Does a sum of classical squares stay positive?

(a) On the line, with [x, p] = i, let H be the Weyl-ordered operator with the symbol h = (x²/2 + p² − 2)² + (1/2)(x²)². Prove or refute the claim H ≥ 0, and enclose E₀, the infimum of ⟨H⟩.
(b) As in (a), with h = (2x² + p² − 2)² + (1/2)(x²)².
(c) As in (a), with h = (4x² + p² − 2)² + (1/2)(x²)².

Bounds are rounded outwards (lower ones down, upper ones up). Gaps and percentages come from the rounded numbers as printed.

(a) Expanded, h = 3x⁴/4 + x²p² + p⁴ − 2x² − 4p² + 4. Weyl ordering turns x²p² into px²p − 1/2. So H = p⁴ + px²p − 4p² + (3/4)x⁴ − 2x² + 7/2.

H is real, so take ψ real. Products are reduced by parts: ∫fψψ′ = −½∫f′ψ², ∫fψ′ψ″ = −½∫f′ψ′² and ∫fψψ″ = ∫(½f″ψ² − fψ′²).

The squares
  ‖ψ″ − (1/2)x²ψ + 2ψ‖² = ⟨p⁴ + px²p − 4p² + (1/4)x⁴ − 2x² + 3⟩
  (1/2)‖x²ψ‖² = ⟨(1/2)x⁴⟩
add up to ⟨H − 1/2⟩, so E₀ ≥ 1/2 = 0.5.

The state e^(−2x²/3) has ⟨p⁴⟩ = 4/3, ⟨px²p⟩ = 3/4, ⟨p²⟩ = 2/3, ⟨x⁴⟩ = 27/64 and ⟨x²⟩ = 3/8, so E₀ ≤ 4/3 + 3/4 − 8/3 + 81/256 − 3/4 + 7/2 = 1907/768 < 2.484.

The state (1 − 3x²/16)e^(−7x²/16) has ⟨p⁴⟩ = 214473/164608, ⟨px²p⟩ = 2145/2572, ⟨p²⟩ = 7105/10288, ⟨x⁴⟩ = 1776/4501 and ⟨x²⟩ = 1660/4501, so E₀ ≤ 214473/164608 + 2145/2572 − 7105/2572 + 1332/4501 − 3320/4501 + 7/2 < 2.433.

So 0.500 ≤ E₀ ≤ 2.433, a gap of 80% of |E₀|. Numerically (uncertified) E₀ ≈ 2.4277. On the same scale the lower bound misses it by 79%, and the upper bounds 2.484 and 2.433 by 2.3% and 0.22%. The claim holds here. It can fail: the symbol x²p² gives px²p − 1/2, whose infimum is −1/4.

(b) Expanded, h = 9x⁴/2 + 4x²p² + p⁴ − 8x² − 4p² + 4. So H = p⁴ + 4px²p − 4p² + (9/2)x⁴ − 8x² + 2.

The squares
  ‖ψ″ − 2x²ψ + 2ψ‖² = ⟨p⁴ + 4px²p − 4p² + 4x⁴ − 8x²⟩
  (1/2)‖x²ψ‖² = ⟨(1/2)x⁴⟩
add up to ⟨H − 2⟩, so E₀ ≥ 2.

Mixing xψ′ into the squares does better:
  ‖ψ″ + (21/10)x²ψ + (57/20)xψ′ + (3/2)ψ‖² = ⟨p⁴ + (1569/400)px²p − (117/20)p² + (441/100)x⁴ − (2331/200)x² + 87/40⟩
  (9/100)‖x²ψ + (13/18)xψ′ − (5/9)ψ‖² = ⟨(169/3600)px²p + (9/100)x⁴ − (59/200)x² + 23/360⟩
  (11/360)‖xψ′ + (4/11)ψ‖² = ⟨(11/360)px²p − 7/990⟩
  (37/20)‖ψ′ + (54/37)xψ‖² = ⟨(37/20)p² + (729/185)x² − 27/10⟩
  (7/740)‖xψ‖² = ⟨(7/740)x²⟩
These add up to ⟨H − 543/220⟩, so E₀ ≥ 543/220 > 2.4681.

The state e^(−3x²/4) has ⟨p⁴⟩ = 27/16, ⟨px²p⟩ = 3/4, ⟨p²⟩ = 3/4, ⟨x⁴⟩ = 1/3 and ⟨x²⟩ = 1/3, so E₀ ≤ 27/16 + 3 − 3 + 3/2 − 8/3 + 2 = 121/48 < 2.5209.

So 2.4681 ≤ E₀ ≤ 2.5209, a gap of 2.1% of |E₀|. Numerically (uncertified) E₀ ≈ 2.51996. On the same scale the lower bounds 2.0000 and 2.4681 miss it by 21% and 2.1%, and the upper by 0.037%. The claim holds here.

(c) Expanded, h = 33x⁴/2 + 8x²p² + p⁴ − 16x² − 4p² + 4. So H = p⁴ + 8px²p − 4p² + (33/2)x⁴ − 16x².

The squares
  ‖ψ″ − 4x²ψ + 2ψ‖² = ⟨p⁴ + 8px²p − 4p² + 16x⁴ − 16x² − 4⟩
  (1/2)‖x²ψ‖² = ⟨(1/2)x⁴⟩
add up to ⟨H − 4⟩, so E₀ ≥ 4.

The state e^(−x²) has ⟨p⁴⟩ = 3, ⟨px²p⟩ = 3/4, ⟨p²⟩ = 1, ⟨x⁴⟩ = 3/16 and ⟨x²⟩ = 1/4, so E₀ ≤ 3 + 6 − 4 + 99/32 − 4 = 131/32 < 4.0938.

So 4.0000 ≤ E₀ ≤ 4.0938, a gap of 2.3% of |E₀|. Numerically (uncertified) E₀ ≈ 4.09259. On the same scale the lower bound misses it by 2.3%, and the upper by 0.030%. The claim holds here.